A massless particle in a hollow Gaussian well in one dimension: local-energy bounds for a nonlocal operator

In the continuum in one dimension (ħ = c = 1), H = |p| + V(r), where |p| = √(−∇²), r = |x| and V = −20r²e^(−r²). Bound the lowest level E for even parity and odd parity. Gaps are relative to the binding energy.

Bounds are rounded outwards (lower ones down, upper ones up). Gaps come from the printed numbers.

Dividing out x turns the odd sector into the radial problem in D = 3 dimensions, and the even one has D = 1. The kernel of |p| is negative off the diagonal, so Barta's inequality survives: E ≥ inf L, with L = V + (|p|ψ)/ψ, for any positive ψ. Take ψ = z^h Q(z), with z = a²/(a² + r²), h = (D + 1)/2 and a polynomial Q. Since z^h is the Poisson kernel, |p| acts on it by a derivative in a, and further derivatives give |p|z^(h+j) = z^h Tⱼ(z)/a, with T₀ = 2hz − 1 and Tⱼ₊₁ = Tⱼ + [Tⱼ/2 − (1 − z)(hTⱼ + zTⱼ′)]/(h + j). For each number of terms, a is chosen anew and linear programs choose Q, which is rounded to integers, and interval arithmetic proves each infimum. The tables show L at a few radii, the Ritz upper bound from the same functions, and the gap between the two bounds.

For even parity, D = 1, and the recursion starts with T₀ = −1 + 2z, T₁ = −1/2 − 2z + 4z², T₂ = −3/8 − 3z/4 − 3z² + 6z³ and T₃ = −5/16 − z/2 − z² − 4z³ + 8z⁴.
- a = 2 and Q = 1 give L = V + (−1 + 2z)/2 ≥ −7.1, tightest at r ≈ 1.0. This ψ has ⟨|p|⟩ = 1/4 and ⟨V⟩ ≈ −3.3442.
- a = 1 and Q = 9 − 8z give L = V + (−5 + 34z − 32z²)/Q ≥ −6.6, tightest at r ≈ 1.0.
- a = 0.8 and Q = 16 − 32z + 17z² give L = V + (−255 + 3330z − 7160z² + 4080z³)/(32Q) ≥ −6.4, tightest at r ≈ 1.0.
- a = 1 and Q = 1 + 43z − 90z² + 47z³ give L = V + (−55 − 640z + 6320z² − 11648z³ + 6016z⁴)/(16Q) ≥ −6.06, tightest at r ≈ 1.0.
- a = 1.2 and Q = 61 − 665z + 2707z² − 4784z³ + 3822z⁴ − 1140z⁵ give L ≥ −5.51, tightest at r ≈ 1.1 and 2.0.
terms | L(0.2) | L(0.6) | L(1.2) | L(2.5) | L(6) | lower | upper | gap | lower bound's time
1 | −0.28 | −4.61 | −6.59 | −0.35 | −0.40 | −7.1 | −3.094 | 78% | 5 ms
2 | −2.22 | −4.16 | −6.20 | −0.36 | −0.47 | −6.6 | −3.852 | 53% | 0.2 s
3 | −2.82 | −4.86 | −5.98 | −0.25 | −0.40 | −6.4 | −4.216 | 42% | 0.2 s
4 | −3.47 | −4.57 | −5.78 | −0.84 | −2.02 | −6.06 | −4.934 | 22% | 0.3 s
6 | −3.58 | −5.24 | −5.38 | −2.22 | 0.08 | −5.51 | −5.096 | 8.0% | 1.7 s
With up to eight terms Ritz reaches −5.154, which leaves a gap of 6.9% of the binding energy, itself about 5.16.

For odd parity, D = 3, and the recursion starts with T₀ = −1 + 4z, T₁ = −1/4 − 2z + 6z², T₂ = −1/8 − z/2 − 3z² + 8z³ and T₃ = −5/64 − z/4 − 3z²/4 − 4z³ + 10z⁴.
- a = 1.5 and Q = 1 give L = V + (−2 + 8z)/3 ≥ −6.3, tightest at r ≈ 1.0. This ψ has ⟨|p|⟩ = 1 and ⟨V⟩ ≈ −4.6775.
- a = 1 and Q = 7 − 6z give L = V + (−11 + 80z − 72z²)/(2Q) ≥ −6.1, tightest at r ≈ 1.1.
- a = 0.8 and Q = 9 − 21z + 13z² give L = V + (−215 + 2860z − 6600z² + 4160z³)/(32Q) ≥ −5.77, tightest at r ≈ 1.0.
- a = 1 and Q = 1 + 36z − 83z² + 48z³ give L = V + (−27 − 308z + 3432z² − 6848z³ + 3840z⁴)/(8Q) ≥ −5.59, tightest at r ≈ 1.0.
- a = 1.2 and Q = 132 − 1347z + 5200z² − 8995z³ + 7159z⁴ − 2147z⁵ give L ≥ −5.1, tightest at r ≈ 1.1.
terms | L(0.2) | L(0.6) | L(1.2) | L(2.5) | L(6) | lower | upper | gap | lower bound's time
1 | 1.18 | −3.39 | −5.86 | −0.20 | −0.51 | −6.3 | −3.677 | 54% | 5 ms
2 | −1.03 | −3.30 | −5.76 | −0.35 | −0.65 | −6.1 | −4.068 | 42% | 0.2 s
3 | 3.34 | −4.93 | −5.49 | −0.25 | −0.60 | −5.77 | −4.278 | 31% | 0.1 s
4 | 2.82 | −4.86 | −5.35 | −0.82 | −2.15 | −5.59 | −4.761 | 17% | 0.2 s
6 | −1.91 | −5.04 | −5.02 | −0.58 | 0.06 | −5.1 | −4.846 | 5.2% | 2.1 s
With up to eight terms Ritz reaches −4.877, which leaves a gap of 4.6% of the binding energy, itself about 4.88.

The step from even parity to odd parity is between 0.05 and 0.64.